A Delsarte–Yudin test of the axes through an eigenspace embedding of the Higman–Sims graph as a ground state of 1/r² on ℝP²¹

N = 100 undirected axes in ℝ²² act as classical particles. Two at an angle θ have the distance r = sin θ. The energy E sums 1/r² over all 4950 pairs, and E₀ is its minimum. The candidate is the axes through the vertices of the Higman–Sims graph, which is distance-regular with intersection array {22, 21; 1, 6}, projected on the eigenspace −8 of its adjacency matrix and normalized.

Bounds are rounded outwards (lower ones down, upper ones up). Unlike other decimals, differences from a bound (also as percentages) use its printed value.

A vertex has 22, 77 others at graph distances 1, 2. The eigenvalue equation for the inner products t_i at distance i reads 22t₁ = −8, 1 + 21t₂ = −8t₁, so they are −4/11, 1/11. Their squares sum to 50/11 over all vertices, which confirms the dimension 100/(50/11) = 22. For axes these inner products are squared.

With t = cos²θ, a pair has f(t) = 1/(1 − t). The zonal polynomials of ℝP²¹ are P₁ = (22t − 1)/21, P₂ = (208t² − 48t + 1)/161, P₃ = (1456t³ − 728t² + 78t − 1)/805, … Decimals are calculated from unrounded values, and then rounded.
t | partners n | f | P₁ | P₂ | P₃
1/121 | 77 | 121/120 | −3/77 | 9041/2357201 | −0.00050220
16/121 | 22 | 121/105 | 1/11 | −3577/336743 | −6.0546×10⁻⁵
So E/N = ½ Σ n f = 17303/336. The candidate's structure factors S_k = 1 + Σ n P_k are S₁ = 0, S₂ = 32500/30613, S₃ = 0.96000, so it's a 1-design. Any configuration's S_k are sums of squares, and for h = Σ c_k P_k,
2E/N = 100c₀ − h(1) + Σ n (f − h) + Σ_(k≥1) c_k S_k.
A bound needs h ≤ f and c₁, c₂, … ≥ 0.

Interpolating f at its own 1/121, 1/121, 16/121, 16/121 gives Newton coefficients 121/120, 14641/14400, 1.17167, 1.35021, and h = 1.05246 + 1.24846 P₁ + 1.274 P₂ + 0.746509 P₃. It proves E₀/N ≥ 50.462, and misses the candidate by (c₂S₂ + c₃S₃)/2 ≈ 1.0.

With S₁ = 0 the 99 partners have the mean t = 13/363, so Jensen's inequality suggests a tangent nearby. At t = 1/28, f = 28/27 and f′ = 784/729, so the tangent is h = 2800/2673 + (2744/2673) P₁. The slack f − h = (784/729)(t − 1/28)²/(1 − t) is nonnegative on [0, 1). Hence E₀/N ≥ (100c₀ − h(1))/2 = (100 × 2800/2673 − 56/27)/2, and
51.338 ≤ E₀/N ≤ 51.498.

These bounds differ by 0.160, which is 26% of the 0.608 saved over random positions. Of the slack, 19.9% comes from t = 1/121 and 80.1% from t = 16/121. The candidate is not a ground state: numerical descent reaches a verified E/N ≤ 51.354, which is below the candidate's E/N by 0.143, or 89% of the gap. So 51.338 ≤ E₀/N ≤ 51.354.